Two electrons on a 3-sphere, between two solvable couplings

Two electrons on the surface of a 3-sphere in ℝ⁴ have H = −½(∇₁² + ∇₂²) + V, with V = 35/r along the chord r, for unit radius. For a radius of 35 bohr the energy is E/1225 hartree. E is the lowest level of symmetry ¹D°, whose states are functions of r times (x₁y₂ − x₂y₁)(z₁ − z₂) + (x₁z₂ − x₂z₁)(y₁ − y₂).

Bounds are rounded outwards (lower ones down, upper ones up), and λ's fraction of the way between the solvable couplings is rounded down. Relative errors come from the printed numbers.

Write the state as f(r) times the free state with orbital momenta 1 and 2. On f, H = 11/2 + K + V, and means ⟨…⟩ have the weight r⁶(4 − r²)^(3/2) on [0, 2]. Here Krᵏ = ¼k(k + 10) rᵏ − k(k + 5) rᵏ⁻². With V = λ/r and ε = E − 11/2, f = Σcₖrᵏ needs k(k + 5)cₖ = λcₖ₋₁ + [¼(k − 2)(k + 8) − ε]cₖ₋₂, with c₀ = 1.

To end at degree 5 the series needs ε = 75/4, and then c₁ = (1/6)λ, c₂ = −75/56 + (1/84)λ², c₃ = −(673/4032)λ + (1/2016)λ³, c₄ = 425/896 − (1285/145152)λ² + (1/72576)λ⁴, c₅ = (253/6400)λ − (1933/7257600)λ³ + (1/3628800)λ⁵ and c₆ = −8075/236544 + (1184179/958003200)λ² − (43/8553600)λ⁴ + (1/239500800)λ⁶. The largest zero of c₆, λ ≈ 29.6159, gives the nodeless ground state f ≈ 1 + 4.936r + 9.102r² + 7.942r³ + 3.310r⁴ + 0.5308r⁵.

To end at degree 6 the series needs ε = 24, and then c₁ = (1/6)λ, c₂ = −12/7 + (1/84)λ², c₃ = −(883/4032)λ + (1/2016)λ³, c₄ = 6/7 − (1747/145152)λ² + (1/72576)λ⁴, c₅ = (611/7680)λ − (2773/7257600)λ³ + (1/3628800)λ⁵, c₆ = −10/77 + (290179/95800320)λ² − (49/6220800)λ⁴ + (1/239500800)λ⁶ and c₇ = −(431729/66232320)λ + (4823479/80472268800)λ³ − (29/261273600)λ⁵ + (1/20118067200)λ⁷. The largest zero of c₇, λ ≈ 38.4239, gives likewise f ≈ 1 + 6.404r + 15.86r² + 19.72r³ + 13.12r⁴ + 4.462r⁵ + 0.6097r⁶.

ε(λ) is concave, being a minimum of linear functions, and λ = 35 lies at least 0.61127 of the way from 29.6159 to 38.4239, so ε ≥ 75/4 + 0.61127 × 21/4 ≥ 21.959. The two exact states, used as trial states, give the tangents 75/4 + 5.3841 × 0.60117 ≤ 21.9868 and 24 − 3.4239 × 0.59141 ≤ 21.9751, whose slopes are their means of 1/r.

At λ = 35 itself, take ε = 21.92, the best from a scan, and stop at degree 6, working with exact coefficients and rounding only for display:
f ≈ 1 + (35/6)r + 13.018r² + 14.325r³ + 8.1701r⁴ + 2.2324r⁵ + 0.20345r⁶
(K + V − 21.92)f ≈ 0.04410r⁵ + 0.4232r⁶.
Both are positive, so Barta gives ε ≥ 21.92.
With 22.45 and degree 5:
f ≈ 1 + (35/6)r + 12.980r² + (905/64)r³ + 7.8168r⁴ + 1.8800r⁵
(K + V − 22.45)f ≈ −0.2505r⁴ − 6.956r⁵.
Their signs differ everywhere, so the mean energy is lower and ε ≤ 22.45.

⟨Krᵏ⟩ = 0 and ⟨r⟩ = μ = (16384/3465)/π ≈ 1.505105 give ⟨r²⟩ = 7/3, ⟨r³⟩ = (32/13)μ, ⟨r⁴⟩ = 6, ⟨r⁵⟩ = (256/39)μ, ⟨r⁶⟩ = 33/2, ⟨r⁷⟩ = (4096/221)μ and ⟨r⁸⟩ = 143/3, and so on. So Barta's unrounded f has ⟨f²⟩ ≈ 34560, mean 21.92 + 0.04927126 and variance 0.0001414. The series ends at degree 7 with one change of sign at λ ≈ 33.21, where the second level is therefore at least 119/4, and it rises with λ, so Temple subtracts 0.0001414/(119/4 − 21.96927126).

Against the estimate ε ≈ 21.96925551 from 14 powers:
method | ε | relative error
chord | ≥ 21.959 | 0.047%
series of degree 6 | ≥ 21.92 | 0.22%
Temple | ≥ 21.9692530 | 1.1×10⁻⁵%
better tangent | ≤ 21.9751 | 0.027%
series of degree 5 | ≤ 22.45 | 2.2%
mean of Barta's f | ≤ 21.969272 | 7.5×10⁻⁵%
Hence 27.4692530 ≤ E ≤ 27.469272.